The one-dimensional exponential model of [Li–He]²⁺

Three electrons on a continuous line repel by w(r) = exp(−r/2), in atomic units. Fixed nuclei of charges 3 and 2 at x = −1.5 and 1.5 attract each with v(x) = −3 exp(−|x + 1.5|/2) − 2 exp(−|x − 1.5|/2). E is the lowest doublet, and E′ the second doublet. Nuclear repulsion is not included.

Bounds, including those on v, orbital energies and Onsager's cost, are rounded outwards (lower ones down, upper ones up). Gaps and the percentage recovered come from the printed numbers.

Cutting the line at ±10 with Neumann conditions can only lower E, and v ≥ −0.050 outside. With one, two or three electrons out there, their repulsion dropped and the rest bounded as below, the energy is at least −4.567 − 0.050 = −4.617, −2.590 − 2 × 0.050 = −2.690 or −3 × 0.050 = −0.150. So a lower bound for |x| < 10 holds on the whole line, up to −4.617.

At the nuclei, v(−1.5) = −3 − 2 exp(−1.5) = −3.446 and v(1.5) = −3 exp(−1.5) − 2 = −2.669. Inside the cuts, orbitals 1 to 4 have energies of at least −2.590, −2.050, −1.449, −0.950. Dropping w gives E ≥ −2 × 2.590 − 2.050 = −7.230.

Onsager: w is positive definite, so the three electrons with countercharges 1.5 and 1 at −1.5 and 1.5 have energy ≥ 0, self-terms included. In place of their repulsion, v becomes −1.5 exp(−|x + 1.5|/2) − exp(−|x − 1.5|/2), at a cost of ½(3 + 1.5² + 1²)w(0) + 1.5w(3) ≤ 3.460. The new levels inside the cuts give E ≥ −2 × 1.222 − 0.873 − 3.460 = −6.777, recovering 35% of w's effect (about 1.31).

A preliminary trial state gives E ≤ −5.92. Bazley's inequality w ≥ P[P(w + c)⁻¹P]⁻¹P − c holds for any projection P and shift c > 0. If P keeps the orbital products with energy under the cutoff −5.92 + 3c, all others stay at or above −5.92, and a finite matrix gives the bound. Projected singly, the pairs in the orbitals (1,1,2), even or odd under exchange, would trade means for harmonic means:
pair | number | ⟨w⟩ | 1/⟨1/(w + 0.2)⟩ − 0.2
(1,1) even | 1 | 0.664 | 0.603
(1,2) odd | 1.5 | 0.410 − 0.079 ≈ 0.331 | 0.292
(1,2) even | 0.5 | 0.410 + 0.079 ≈ 0.489 | 0.397
First order is about −7.230 + 0.664 + 1.5 × 0.331 + 0.5 × 0.489 ≈ −5.825. The cutoff −5.32 keeps 13 doublets and gives −5.944. The best trial state's main configurations in the first eight orbitals have these uncertified weights.
orbitals | energy | in that matrix's lowest state | in the best trial state
(1,1,2) | −2 × 2.590 − 2.050 = −7.230 | 0.9080 | 0.9021
(1,1,3) | −2 × 2.590 − 1.449 = −6.629 | 0.0509 | 0.0516
(1,2,3) | −2.590 − 2.050 − 1.449 = −6.089 | 0.0204 | 0.0207
(1,1,4) | −2 × 2.590 − 0.950 = −6.130 | 0.0164 | 0.0181
(1,2,4) | −2.590 − 2.050 − 0.950 = −5.590 | 0.0019 | 0.0028
(1,2,2) | −2.590 − 2 × 2.050 = −6.690 | 0.0015 | 0.0010
(2,3,3) | −2.050 − 2 × 1.449 = −4.948 | left out | 0.0009
all others | – | 0.0009 | 0.0028

Rayleigh–Ritz with walls at ±10 gives upper bounds, and gaps are relative to w's effect, 1.31.
c | cutoff | Neumann states | lower | upper | gap | time
0.2 | −5.32 | 13 | −5.944 | −5.916 | 2.1% | 60 ms
0.5 | −4.42 | 40 | −5.9293 | −5.9203 | 0.69% | 70 ms
1 | −2.92 | 145 | −5.9248 | −5.9219 | 0.22% | 0.11 s
2 | 0.08 | 828 | −5.92323 | −5.92249 | 0.056% | 0.66 s
So −5.92323 ≤ E ≤ −5.92249. The trial state has ⟨Σw⟩ ≈ 1.22 and largest natural occupations 1.991, 1.000, 0.008, 0.001, with 1.92 and 1.08 electrons nearest to x = −1.5 and 1.5.

The same method encloses the other state.
state | bound without w (inside the cuts) | main orbitals and weight | lower | upper | minus E
second doublet | −6.690 | (1,2,2), 89% | −5.47155 | −5.47097 | [0.45094, 0.45226]

Moving the two nuclei gives:
distance | nuclear repulsion | that plus E | E′ − E
2 | 6w(2) = 2.2073 | [−4.37244, −4.37157] | [0.55675, 0.55912]
2.5 | 6w(2.5) = 1.7190 | [−4.5081, −4.5067] | [0.4802, 0.4831]
3 | 6w(3) = 1.338781 | [−4.58445, −4.58370] | [0.45094, 0.45226]
3.5 | 6w(3.5) = 1.0426 | [−4.6320, −4.6306] | [0.46015, 0.46243]
4.5 | 6w(4.5) = 0.6324 | [−4.6846, −4.6831] | [0.5275, 0.5306]
The total falls at each step outwards.